An exciton in a square quantum well

An electron and a hole with m_h/m_e = 1.5 lie between hard walls at z = 0 and 0.75. With p their relative momentum in the plane and r their distance, H = ½p² − 0.3∂²/∂z_e² − 0.2∂²/∂z_h² − 1/r, in effective atomic units. In the continuum, enclose E, the lowest level with L_z = 0 that is even about the midplane, measured from (8/9)π².

Bounds are rounded outwards (lower ones down, upper ones up), with the costs Δ rounded down, and θ and the lowest K up. Percentages come from the printed bounds, and the one after “at most” is rounded up.

With ρ the distance in the plane, 1/r ≤ 1/ρ gives the two-dimensional level n = 1/2, E ≥ −2.

Subband n is sin(nπz/0.75). The next six pairs of electron and hole subbands of even parity, (2, 2), (1, 3), (3, 1), (2, 4), (3, 3) and (1, 5), cost 3, 16/5, 24/5, 39/5, 8 and 48/5 times (8/9)π² more than the lowest, or at least Δ = 26.3, 28, 42.1, 68.4, 70.1 and 84.2. Hydrogen's ground state gives ⟨1/r⟩ ≤ √(2⟨K⟩) for the whole kinetic energy K. The ratio of that bound to K's excess over the threshold falls as K grows. So in the higher subbands it is greatest at their lowest K, about 35.1, where it's √70.2/26.3 ≤ θ = 0.32. So 0.68Δ is left after the attraction. Let V(ρ) be the elements of 1/r from the lowest subband, with V₁ the diagonal one. Keeping that subband alone, the planar well of depth V₁ bounds E from above. Completing a square with each higher subband's remaining cost gives the deeper well W = V₁ + ΣV²/(0.68Δ), which bounds it from below. The table shows three of the V. Its W sums five, unrounded, and charges the rest of the variance to the sixth Δ.
ρ | 1/ρ | V₁ | V to (2, 2) | V to (1, 3) | V to (3, 1) | variance of 1/r | W | 0.75/ρ + 0.44
0.03 | 33.3 | 10.7 | 4.3 | −2.2 | −2.2 | 73 | 13.0 | 25.4
0.05 | 20.0 | 8.72 | 3.0 | −1.6 | −1.6 | 28 | 9.73 | 15.4
0.08 | 12.5 | 6.98 | 2.0 | −1.1 | −1.1 | 10 | 7.38 | 9.82
0.1 | 10.0 | 6.19 | 1.6 | −0.87 | −0.87 | 5.9 | 6.43 | 7.94
0.2 | 5.00 | 3.97 | 0.64 | −0.35 | −0.35 | 0.75 | 4.01 | 4.19
0.3 | 3.33 | 2.92 | 0.31 | −0.17 | −0.17 | 0.16 | 2.92 | 2.94
0.5 | 2.00 | 1.88 | 0.10 | −0.057 | −0.057 | 0.017 | 1.88 | 1.94
0.7 | 1.43 | 1.38 | 0.043 | −0.025 | −0.025 | 0.0031 | 1.38 | 1.51
1 | 1.00 | 0.983 | 0.016 | −0.0095 | −0.0095 | 4.5e-4 | 0.983 | 1.19
2 | 0.500 | 0.498 | 0.0022 | −0.0013 | −0.0013 | 8.4e-6 | 0.498 | 0.815
The last column is proved to exceed W, so E ≥ −0.44 − 0.75²/(2·0.5²) ≥ −1.57. The mean squared separation along z is 0.5625·(1/6 − 1/π²) ≈ 0.0368, so far out V₁ ≈ 1/ρ − 0.0184/ρ³.

Fine staircases put V₁'s level between −1.1676 and −1.1626, so E ≤ −1.1626. All the V² add up to the variance of 1/r in the lowest subband, so W's sum can stop after a few terms, with the remainder charged to the next Δ:
terms | next Δ | lower | gap/binding | seconds
0 | 26.3 | −1.2338 | 6.1% | 0.6
1 | 28 | −1.2307 | 5.9% | 0.7
2 | 42.1 | −1.2163 | 4.6% | 0.6
3 | 68.4 | −1.2068 | 3.8% | 0.6
5 | 84.2 | −1.2047 | 3.6% | 0.6
So one subband misses at most 3.7% of the binding energy, which is taken at the upper bound. The staircases' own error is 12% of the last gap.

The one-subband state has ⟨ρ⟩ ≈ 0.749 and ⟨V₁⟩ ≈ 1.95, and ⟨V²⟩/Δ is 0.29/26.3 ≈ 0.011 for (2, 2), 0.083/28 ≈ 0.0030 for (1, 3), 0.083/42.1 ≈ 0.0020 for (3, 1), 0.030/68.4 ≈ 4.4e-4 for (2, 4) and 0.12/70.1 ≈ 0.0017 for (3, 3) (uncertified).

Scaling the width, with each E measured from its own subband:
width | θ | lower | upper | gap/binding
0.225 | 0.096 | −1.57895 | −1.57155 | 0.47%
0.45 | 0.2 | −1.3694 | −1.3504 | 1.4%
0.6 | 0.26 | −1.2756 | −1.2463 | 2.4%
0.75 | 0.32 | −1.2047 | −1.1626 | 3.6%
0.9 | 0.39 | −1.1524 | −1.0930 | 5.4%